Classical Heisenberg spins on the close-packed bilayer, with J₁, J₁′, J₂ and J₃′

The infinite close-packed bilayer consists of the integer points (x, y, z) with z = 0 or 1 and x − y ≡ z mod 3, with metric R² = x² + xy + y² + 2z². Each site has a classical unit vector S in three dimensions, and H = Σ J Sᵢ·Sⱼ, counting each pair once, with couplings labelled by symmetry class.

class | R² | example | pairs per site
1 | 3 | (0,0,0) to (1,1,0), Δz = 0 | 3
1′ | 3 | (0,0,0) to (1,0,1), Δz = ±1 | 3/2
2 | 6 | (0,0,0) to (0,2,1) | 3/2
3′ | 9 | (0,0,0) to (2,1,1), Δz = ±1 | 3

Bound the ground-state energy per site, E₀, for (J₁, J₁′, J₂, J₃′) = (−10, 10, 5, −1), (5, 5, −2, −1), (4, 3, −1, 1) and (6, 4, 1, 1).

Decimal bounds are rounded outwards (lower ones down, upper ones up). Gaps come from the printed bounds.

The Luttinger–Tisza method relaxes |S| = 1 on every site to ⟨|S|²⟩ = 1 on average. The energy is then a quadratic form in Fourier modes, so E₀ ≥ min λ(k), where λ is the lowest eigenvalue of Λ = ½ Σ J e^(ik·r), summed over the separations r from one sublattice to another. Here k·r = ux + vy, and the sublattices are those of (0,0,0) and (1,0,1). The nonzero upper entries are
Λ₁₁ = Λ₂₂ = J₁(cos(2u−v) + cos(u+v) + cos(u−2v))
Λ₁₂ = (1/2)J₁′(e^(iu) + e^(−iv) + e^(i(−u+v))) + (1/2)J₂(e^(i(2u−2v)) + e^(2iv) + e^(−2iu)) + (1/2)J₃′(e^(i(3u−v)) + e^(i(2u+v)) + e^(i(u−3v)) + e^(i(−u−2v)) + e^(i(−2u+3v)) + e^(i(−3u+2v)))

Symmetric points of the zone, with some exact eigenvalues, are:
k₁ = (0°, 0°): (6J₁ − 3J₁′ − 3J₂ − 6J₃′)/2, (6J₁ + 3J₁′ + 3J₂ + 6J₃′)/2
k₂ = (120°, 0°): −3J₁/2 (×2)
k₃ = (120°, 60°): (3J₂ − 2J₁ − J₁′ − 2J₃′)/2, (J₁′ + 2J₃′ − 2J₁ − 3J₂)/2

For (−10, 10, 5, −1), in terms of each class's mean C = ⟨Sᵢ·Sⱼ⟩, the energy per site is E = −30C₁ + 15C₁′ + (15/2)C₂ − 3C₃′ ≥ −111/2. A squared sum of the spins a, b, c, … of a cluster is never negative, and averaging it over the cluster's symmetry images constrains these means. Brackets give the classes of its pairs. Elaborate squares can do better than simple ones, but are listed only where they match the best bound from λ.
On the right triangle a (0,0,0), b (2,1,1), c (0,2,1) [bc in class 1; ac in 2; ab in 3′], ⟨|a − b + 2c|²⟩ = 6 − 4C₁ + 4C₂ − 2C₃′, so L₁ = 3 − 2C₁ + 2C₂ − C₃′ ≥ 0. So E + 99/2 = 3L₁ + 24(1 − C₁) + 15(1 + C₁′) + (3/2)(1 + C₂) ≥ 0.
In floating point, λ = −99/2, 15, 13/2 at the symmetric points. The least found is −99/2, at k₁.
Collinear spins at azimuth k·r + φ on the site at r (one φ for each sublattice), with k = (0°, 0°), φ = (0°, 180°), all at polar angle 90° (as whenever none is given), have C = (1, −1, −1, −1) and E = −99/2. So E₀ = −99/2. Relative to the size of the upper bound, the gaps were 12% (bonds) and 0 (squares). The lower bound used only ⟨|S|²⟩ = 1, so it holds for every mode. The uniform mode has eigenvalue −21/2, so at magnetization M, E ≥ −99/2 + 39M², and a field h ≥ 78, which adds −hM, saturates the spins.

For (5, 5, −2, −1), E = 15C₁ + (15/2)C₁′ − 3C₂ − 3C₃′ ≥ −57/2.
On the equilateral triangle a (0,0,0), b (1,1,0), c (−1,2,0) [all pairs in class 1], ⟨|a + b + c|²⟩ = 3 + 6C₁, so L₂ = 1 + 2C₁ ≥ 0.
On the regular tetrahedron a (2,−1,0), b (0,0,0), c (1,1,0), d (1,0,1) [ab, ac, bc in 1; ad, bd, cd in 1′], ⟨|a + b + c + d|²⟩ = 4 + 6C₁ + 6C₁′, so L₃ = 2 + 3C₁ + 3C₁′ ≥ 0.
On the rectangle a (2,−1,0), b (0,0,0), c (2,1,1), d (0,2,1) [ab, cd in 1; ac, bd in 2; ad, bc in 3′], ⟨|c + d − a − b|²⟩ = 4 + 4C₁ − 4C₂ − 4C₃′, so L₄ = 1 + C₁ − C₂ − C₃′ ≥ 0. So E + 41/4 = (9/4)L₂ + (5/2)L₃ + 3L₄ ≥ 0.
Here λ = 27/2, −15/2, −19/2 at the symmetric points. The least found is −9.6441, at k = (84.5°, −32.9°). A grid of N steps along each reciprocal period misses at most B(2π/N)²/8, where B sums bounds on Λ's second derivatives in those phases. With B = 38, the grids N = 8, 64, 8192 (refined only where needed, in interval arithmetic) have the least λ = −19/2, −9.6441, −9.6441, and so prove E₀ ≥ −12.5, −9.690, −9.6442, in 3 s.
Coplanar spins with k = (95.6°, 0°), φ = (0°, 180°) have C = (−0.39204, −0.26828, 0.32064, 0.26317) and E ≤ −9.6441. So −9.6442 ≤ E₀ ≤ −9.6441. The gaps were 196% (bonds), 6.3% (squares) and 0.0010% (Luttinger–Tisza, all from the grid and rounding).

For (4, 3, −1, 1), E = 12C₁ + (9/2)C₁′ − (3/2)C₂ + 3C₃′ ≥ −21.
On the tetrahedron a (0,0,0), b (1,1,0), c (−1,2,0), d (0,−1,1) [ab, ac, bc in 1; ad in 1′; bd, cd in 3′], ⟨|a + b + c + d|²⟩ = 4 + 6C₁ + 2C₁′ + 4C₃′, so L₅ = 2 + 3C₁ + C₁′ + 2C₃′ ≥ 0.
On the regular octahedron a (0,0,0), b (1,1,0), c (−1,2,0), d (1,0,1), e (−1,1,1), f (0,2,1) [ab, ac, bc, de, df, ef in 1; ad, ae, bd, bf, ce, cf in 1′; af, be, cd in 2], ⟨|d + e + f − a − b − c|²⟩ = 6 + 12C₁ − 12C₁′ − 6C₂, so L₆ = 1 + 2C₁ − 2C₁′ − C₂ ≥ 0. So E + 8 = (7/4)L₃ + (3/2)L₅ + (9/8)L₆ + (3/8)(1 − C₂) ≥ 0.
Here λ = 6, −6, −8 at the symmetric points. The least found is −8, at k₃.
Collinear spins with k = (180°, 180°), φ = (0°, 0°) have C = (−1/3, −1/3, 1, −1/3) and E = −8. So E₀ = −8. The gaps were 163% (bonds) and 0 (squares).

For (6, 4, 1, 1), E = 18C₁ + 6C₁′ + (3/2)C₂ + 3C₃′ ≥ −57/2.
On a (0,0,0), b (1,1,0), c (−1,2,0), d (1,0,1), e (2,1,1), f (0,2,1) [ab, ac, bc, de, df, ef in 1; ad, bd, be, bf, cf in 1′; af, cd in 2; ae, ce in 3′], ⟨|a + b + c + d + e + f|²⟩ = 6 + 12C₁ + 10C₁′ + 4C₂ + 4C₃′, so L₇ = 3 + 6C₁ + 5C₁′ + 2C₂ + 2C₃′ ≥ 0. So E + 37/4 = (9/4)L₂ + (1/2)L₃ + (3/2)L₆ + (3/2)L₇ ≥ 0.
Here λ = 15/2, −9, −15/2 at the symmetric points. The least found is −9.0255, at k = (120°, 3.5°). With B = 116/3, the grids N = 8, 64, 8192 have the least λ = −8.8137, −9.0254, −9.0255, and so prove E₀ ≥ −11.8, −9.072, −9.0256.
Coplanar spins with k = (120°, 3.5°), φ = (0°, −120°) have C = (−0.4982, −0.0346, 0.0728, 0.0135) and E ≤ −9.0255. So −9.0256 ≤ E₀ ≤ −9.0255. The gaps were 216% (bonds), 2.5% (squares) and 0.0011% (Luttinger–Tisza, all from the grid and rounding).